Weighted clusters for the spin-1 Heisenberg model on a bond-depleted simple cubic lattice, J = (1, 0.2)

Spins 1 sit on an infinite simple cubic lattice with 1/4 of its bonds removed. Its 3D cell has four sites (A1 to A3, B), and B(0,1,0) is B shifted by (0,1,0) cells. Each cell's nine bonds form two symmetry classes:
class 1, J₁ = 1: A1–B, A2–B, A3–B(0,1,0) (making three-arm stars)
class 2, J₂ = 0.2: A1–A2(0,0,1), A1–A2(1,1,1), A1–A3, A1–A3(1,0,1), A2–A3, A2–A3(0,−1,−1) (making a connected net)
H = Σ J Sᵢ·Sⱼ counts each bond once, with ħ = 1. Bound the ground-state energy per site, e.

Bounds are rounded outwards (lower ones down, upper ones up), and a tiny safety margin can shift even round values. Unless stated otherwise, gaps and percentages come from the printed numbers.

Let c₁, c₂ be the means of ⟨S·S⟩ over each class. Then e = 0.75 c₁ + 0.3 c₂. Adding angular momenta shows 3c₁ ≥ −4 on a three-arm star (B, A1, A2, A3(0,−1,0)) and c₁ + 4c₂ ≥ −6 on a five-arm star (A1, A3, B, A2(0,0,1), A3(1,0,1), A2(1,1,1)). Multiplying by 0.225 and 0.075 and summing gives e ≥ −1.3500.

Any state bounds e from above. These repeat a unit along the given cell vectors, perhaps with commuting or disjoint gates on top, so that interval arithmetic can evaluate them on the infinite lattice.
optimized unit | repeated by | e ≤
eight unentangled spins | (1,1,0) (1,0,1) (0,1,1) | −1.05 + 10⁻⁶
eight spins with 18 commuting gates exp(−iθSᶻSᶻ), one a bond, in local axes | (1,1,0) (1,0,1) (0,1,1) | −1.2403
one 8-site cluster | (1,1,0) (1,0,1) (0,1,1) | −1.2530
two 8-site clusters joined by four 3-site gates | (1,1,2) (1,−1,0) (0,1,−1) | −1.2610

For Anderson's cluster bound, spread one cell's total couplings, 3 for c₁ and 1.2 for c₂, over the matching terms in a cluster, to make an operator W. Averaged over its symmetry copies, ⟨W⟩ = 4e in the ground state, so e ≥ λ/4 for its lowest eigenvalue λ. The weights can be tuned, and other terms added with weights that cancel over equivalent places, since neither changes that average. These are six of 41 clusters tried with tuned weights, each the best trade-off of bound and simplicity in its size range, except IV, picked as a weaker contrast:
I, A1 with two of its five neighbours and one further site: A1, A3(1,0,1), A2(1,1,1), B(1,1,1)
II, A1 with two of its five neighbours and two further sites: A1, A3(1,0,1), A2(1,1,1), B(1,1,1), A1(1,1,1)
III, A1 with four of its five neighbours and two further sites: A1, A3(1,0,1), A2(1,1,1), B(1,1,1), A1(1,1,1), A3, A2(0,0,1)
IV, B with its three neighbours and three further sites: B, A1, A2, A3(0,−1,0), A3, A2(0,0,1), A1(−1,−1,−1)
V, A1 with its five neighbours and two further sites: A1, B, A3(1,0,1), A2(1,1,1), B(1,1,1), A3, A2(0,0,1), A1(1,1,1)
VI, A1 with its five neighbours and four further sites: A1, B, A3(1,0,1), A2(1,1,1), B(1,1,1), A3, A2(0,0,1), A1(1,1,1), A2, A3(0,−1,0)

The table has certified lower bounds on e, with the number of free weights in brackets. The gap is from a row's best bound to the best trial state's energy, relative to that energy's magnitude, 1.2610.
cluster | sites | bonds by class | equal weights | tuned weights | added pair terms | added four-site terms | gap | seconds
I | 4 | 2+2 | −1.5751 | none free | none free | none free | 25% | <0.1
II | 5 | 3+2 | −1.4243 | −1.4237 (1) | −1.4118 (4) | −1.4118 (5) | 12% | 0.2
III | 7 | 3+4 | −1.3615 | −1.3602 (2) | −1.3570 (6) | −1.3570 (7) | 7.6% | 0.4
IV | 7 | 3+6 | −1.3701 | none free | none free | none free | 8.7% | <0.1
V | 8 | 4+4 | −1.3438 | −1.3342 (3) | −1.3216 (10) | −1.3216 (11) | 4.8% | 1
VI | 10 | 6+6 | −1.3531 | −1.3260 (5) | −1.3203 (20) | not run | 4.7% | 29
On VI, tuned weights close 29% of the gap from −1.3531 and added pair terms 6.2%.

Number the sites of V from 1 to 8. Each row's terms share its weight evenly.
for | terms | equal weight | mean in a ground state of that W | tuned weight
c₁ | 1–2 | 0.75 | −1.520 | 0.4
c₁ | 3–5, 4–5 | 1.5 | −1.312 | 1.8
c₁ | 5–8 | 0.75 | −1.361 | 0.8
c₂ | 1–3, 1–4 | 0.6 | −1.004 | 0.7
c₂ | 1–6, 1–7 | 0.6 | −1.073 | 0.5
Equal weights let c₁ be −1.520 on 1–2 but −1.312 on the equivalent 3–5. Tuning gives these two terms the weights 0.40 and 0.90, and both means become −1.328 in a mixture of the tuned W's lowest states. For total Sᶻ = 2, 3, 4, 5, 6, W's lowest levels are −5.3375, −5.3375, −5.3375, −3.8684, −2.0403, and no other sector goes below the least of them. With these rounded weights, interval Cholesky factorization proves W ≥ −5.3375, so e ≥ −1.3344. The table's −1.3342 comes from a separate certificate, with the weights tuned to seven decimals.

That optimum still tells apart operators that the lattice makes equivalent. Added terms equalize the sets (a) and (b) in turn, each the best of up to four tried, using two of the seven further free weights.
set | added terms | mean just before its turn | weight
(a) | S·S on 1–5 | 0.812 | −0.29
(a) | S·S on 2–6, 2–7 | 0.990 | 0.29
(b) | S·S on 3–4 | 1.000 | 0.78
(b) | S·S on 3–8, 4–8 | 0.991 | −0.78
The five earlier weights are now 0.5, 1.71, 0.79, 0.56, 0.64. With this rounding, W ≥ −5.2874, so e ≥ −1.3219, a gain of 0.0125. With unrounded weights, the two steps bring 90% and 10% of the gain. The table's −1.3216 comes from a separate certificate, with all ten free weights tuned to seven decimals.

The best lower bound is the table's entry for VI with added pair terms, whose certificate isn't printed. So −1.3203 ≤ e ≤ −1.2610, which is 0.2110 to 0.2703 below the unentangled state's −1.05. Quantum Monte Carlo on 864 sites at temperature 1/20 gives an uncertified −1.2777 ± 0.0003, 72% of the way from the lower bound to the upper.
uncertified mean | optimum of cluster VI | best trial state | difference × coefficient in e
c₁ | −1.3247 | −1.3142 | 0.0079
c₂ | −1.0891 | −0.9180 | 0.0513
The last column adds up to 0.0592, which differs from cluster VI's gap of 0.0593 owing to rounding.

Retuning cluster V, without added terms, at other values of J₂ gives these bounds, beside its uncertified means:
J₂ | e ≥ | c₁ | c₂
−0.4 | −1.5663 | −1.31 | 0.97
−0.2 | −1.2780 | −1.32 | 0.95
0 | −1.0001 | −1.33 | −0.05
0.4 | −1.6744 | −1.32 | −1.14
0.6 | −2.0179 | −1.31 | −1.15
1 | −2.7142 | −1.28 | −1.17
Used as a trial state at another J₂, the original ground state has energy e + (1.5 c₂)(J₂ − 0.2), which can't be below that row's bound. Since e ≤ −1.2610, J₂ = 1 gives c₂ ≥ (−2.7142 + 1.2610)/1.2 ≥ −1.211 and J₂ = 0 gives c₂ ≤ (−1.0001 + 1.2610)/(−0.3) ≤ −0.869.